Bounds on Be₂H⁷⁺ (equilateral triangle, R = 0.8 bohr) carried over from other molecules

Two electrons move in the continuum around fixed nuclei: Be(1), Be(2) and H form an equilateral triangle of side R, where R = 0.8. In atomic units Ĥ = h₁ + h₂ + 1/r₁₂, with h = −∇²/2 − 4/r_Be(1) − 4/r_Be(2) − 1/r_H. Energies omit the nuclear repulsion, 2·4/0.8 + 16/0.8 = 30. The point group is C2v, with Be(1) at (0, 0.40, −0.08), Be(2) at (0, −0.40, −0.08) and H at (0, 0, 0.62). How well do certified results for other charges and sizes bound the energy E of its lowest singlet and triplet, with no new integral?

Bounds are rounded outwards (lower ones down, upper ones up), with L/κ and its weighted sum rounded down. Percentages come from the printed numbers.

Let another molecule have the certified lower bound L, and fit on some of these centres when enlarged κ times. Scaling gives κT − ΣZ/r + 1/r₁₂ ≥ L/κ with its charges Z, where T is the kinetic energy. Averaging over equivalent placings shares those charges out. From a library of solved molecules of comparable charge and size, a linear program picks some, with weights w that use no more repulsion than Ĥ has (Σw ≤ 1), and leave a share t = 1 − Σwκ ≥ 0 of T. If charges totalling z are still missing, they and tT are bounded like a hydrogenic atom, which costs z²/t for singlets and 5z²/(8t) for triplets. Then E is at least Σ wL/κ less that cost. Each row names a molecule, its charges and the centres that it is put on, and κ is the first two centres' distance here over that in the molecule (rounded up if irrational).

singlets of diatomics | L | κ | Z at Be(1) | Z at H | L/κ | w
Li₂⁴⁺ (3, 3) on Be(1), Be(2) | −13.512 | 0.8/1.25 = 0.64 | 3 | 0 | −21.113 | 7/24
Li₂⁴⁺ (3, 3) on Be(1), H | −13.512 | 0.8/1.25 = 0.64 | 1.5 | 3 | −21.113 | 1/3
N₂¹²⁺ (7, 7) on Be(1), Be(2) | −79.698 | 0.8/0.5 = 1.6 | 7 | 0 | −49.812 | 0.375
weighted sum |  | 1 | 4 | 1 | −31.8752 | 1

No charge is missing, so E ≥ −31.8752.

singlets of up to three centres | L | κ | Z at Be(1) | Z at H | L/κ | w
N₂¹²⁺ (7, 7) on Be(1), Be(2) | −79.698 | 0.8/0.5 = 1.6 | 7 | 0 | −49.812 | 2/9
Li₂H⁵⁺ (3, 3, 1) on Be(1), Be(2), H | −17.075 | 0.8/1 = 0.8 | 3 | 1 | −21.344 | 2/3
Be₂Li⁹⁺ (4, 4, 3) on Be(1), Be(2), H | −34.917 | 0.8/0.8 = 1 | 4 | 3 | −34.917 | 1/9
weighted sum |  | 1 | 4 | 1 | −29.1784 | 1

No charge is missing, so E ≥ −29.1784. From above, the library's best singlet trial function for this shape, that of Li₂H⁵⁺ (3, 3, 1) on Be(1), Be(2), H, with κ = 0.8, has T ≤ 7.995, 1/r₁₂ ≤ 1.383 and Σ1/r ≥ 4.036 at Be(1)/Be(2) and 2.230 at H, so E ≤ 7.995/0.8² + (1.383 − 8·4.036 − 2.230)/0.8 ≤ −28.926.

triplets of diatomics | L | κ | Z at Be(1) | Z at H | L/κ | w
Li₂⁴⁺ (3, 3) on Be(1), Be(2) | −12.860 | 0.8/1.25 = 0.64 | 3 | 0 | −20.094 | 7/24
Li₂⁴⁺ (3, 3) on Be(1), H | −12.860 | 0.8/1.25 = 0.64 | 1.5 | 3 | −20.094 | 1/3
N₂¹²⁺ (7, 7) on Be(1), Be(2) | −73.831 | 0.8/0.5 = 1.6 | 7 | 0 | −46.145 | 0.375
weighted sum |  | 1 | 4 | 1 | −29.8632 | 1

No charge is missing, so E ≥ −29.8632.

triplets of up to three centres | L | κ | Z at Be(1) | Z at H | L/κ | w
Be₂⁶⁺ (4, 4) on Be(1), Be(2) | −24.146 | 0.8/0.8 = 1 | 4 | 0 | −24.146 | 2/3
Be₂Li⁹⁺ (4, 4, 3) on Be(1), Be(2), H | −32.043 | 0.8/0.8 = 1 | 4 | 3 | −32.043 | 1/3
weighted sum |  | 1 | 4 | 1 | −26.7784 | 1

No charge is missing, so E ≥ −26.7784. From above, the library's best triplet trial function for this shape, that of Li₂H⁵⁺ (3, 3, 1) on Be(1), Be(2), H, with κ = 0.8, has T ≤ 10.590, 1/r₁₂ ≤ 0.955 and Σ1/r ≥ 4.175 at Be(1)/Be(2) and 2.066 at H, so E ≤ 10.590/0.8² + (0.955 − 8·4.175 − 2.066)/0.8 ≤ −26.591.

Solving this system directly shows the losses. In brackets is each bound's distance from the direct upper bound, relative to the ionization energy (the ion's ground energy, from a separate trial function, less this level's upper bound: −15.472 + 29.011 = 13.539 for ¹A₁, −15.472 + 26.671 = 11.199 for ³B₂):

spin | direct enclosure | direct, without electron repulsion | carried lower bounds | carried upper bound
singlet | [−29.0112346, −29.0112162] | −30.950 (14%) | −31.8752 (21%), −29.1784 (1.2%) | −28.926 (0.63%)
triplet | [−26.6718494, −26.6718379] | −27.915 (11%) | −29.8632 (28%), −26.7784 (0.95%) | −26.591 (0.72%)

The carried bounds alone put the triplet at least 2.1476 above the singlet.